Local energies of the spin-1 Ising J₁–J₃ chain with single-ion anisotropy and a field along x

Each site n ∈ ℤ has a spin Sₙ of length 1 (ħ = 1), and

H = Σₙ [−SᶻₙSᶻₙ₊₁ + SᶻₙSᶻₙ₊₃ + (Sᶻₙ)² − 2 Sˣₙ].

Bound the ground-state energy per site, e, by Barta's inequality with Jastrow functions.

Bounds are rounded outwards (lower ones down, upper ones and ⟨H⟩ up), but values after ≈ are rounded to the nearest. Gaps come from the printed bounds.

No off-diagonal element in the z basis is positive. The ground state is then nonnegative, so for any ψ > 0, e is an average of the local energy Hψ/ψ per site over configurations, and at least its minimum. For spins of length s and z component m, put ψ = φ Π √binomial(2s, s + m). A step from m to m ± 1 then contributes s ∓ m in place of a square root. In patterns, +, 0 and − are m = 1, 0 and −1.

For φ = 1 the local energy is −1 on the repeated pattern +, −2 on 0, −1.5 on +0, 1/3 on ++−, −1.75 on +000 and −7/3 on +++−−−, and a search of all patterns finds nothing lower than −7/3 ≈ −2.3333.

For φ = Πₙ u^((Sᶻₙ)²) v^(SᶻₙSᶻₙ₊₁) w^(SᶻₙSᶻₙ₊₂) t^(SᶻₙSᶻₙ₊₃), lowering Sᶻₙ multiplies φ by u^(−2Sᶻₙ + 1) v^(−Sᶻₙ₋₁ − Sᶻₙ₊₁) w^(−Sᶻₙ₋₂ − Sᶻₙ₊₂) t^(−Sᶻₙ₋₃ − Sᶻₙ₊₃) (with the values before the move).

pattern | local energy | at u = 13/15, v = 11/9, w = 14/15, t = 9/11
+ | 1 − 2u⁻¹v⁻²w⁻²t⁻² | −1.6491
0 | −2u | −1.73333
+0 | 0.5 − u⁻¹w⁻² − 0.5(uv⁻²t⁻² + uv²t²) | −1.6912
+− | 1 − 2u⁻¹v²w⁻²t² | −1.6491
++0−−−0 | −2/7 − (2/7)(u⁻¹v⁻²t² + ut⁻¹ + ut) − (4/7)(u⁻¹v⁻¹t + u⁻¹v⁻¹wt²) | −1.7171
+++0−−−0 | −0.25 − 0.5(u⁻¹v⁻²t² + u) − u⁻¹v⁻¹t | −1.7143
++−+−−+− | 2 − u⁻¹ − u⁻¹v²t⁻² | −1.7287

Each piece of the local energy depends on at most seven consecutive spins, so a configuration is a path through overlapping words, and the lowest is a cycle. The table shows a few, including the lowest from a search of them all, the pattern 0, so e ≥ −1.7334.

A matrix-product state of bond dimension 32 gives e ≤ −1.632. Each row below optimizes one factor for every product of z components of its type and of even degree. The factors printed above were simplified, so a row of the same type can do better. A gap is the distance to −1.632 as a fraction of that bound's depth below the infinite-temperature energy of 2/3.

products | factors | e ≥ | gap | some lowest patterns | ⟨H⟩ in ψ | time
one site | 1 | −2.266 | 28% | 0, ++0−−0 | −1.422 | 0.01 s
pairs, distance ≤ 1 | 2 | −2.055 | 18% | 0, +−, ++0−−0 | −1.520 | 0.01 s
pairs, distance ≤ 2 | 3 | −2.055 | 18% | 0, +−, ++0−−0 | −1.510 | 0.01 s
pairs, distance ≤ 3 | 4 | −1.724 | 4.0% | +, 0, ++0−−−0 | −1.6251 | 0.03 s
pairs, distance ≤ 4 | 5 | −1.699 | 2.9% | +, 0, − | not computed | 0.2 s
degree ≤ 4, distance ≤ 2 | 8 | −2.052 | 18% | 0, +++−−−, ++0−−0 | −1.511 | 0.02 s
degree ≤ 4, distance ≤ 3 | 17 | −1.700 | 3.0% | +, 0, +++−−−0 | −1.6270 | 0.2 s

So local energies and that state give −1.699 ≤ e ≤ −1.632. The lower bound comes from the optimized factors of the row “pairs, distance ≤ 4”, by a separate certificate that is not printed. For comparison, locally translation-invariant density matrices on four spins give e ≥ −1.705 (0.2 s).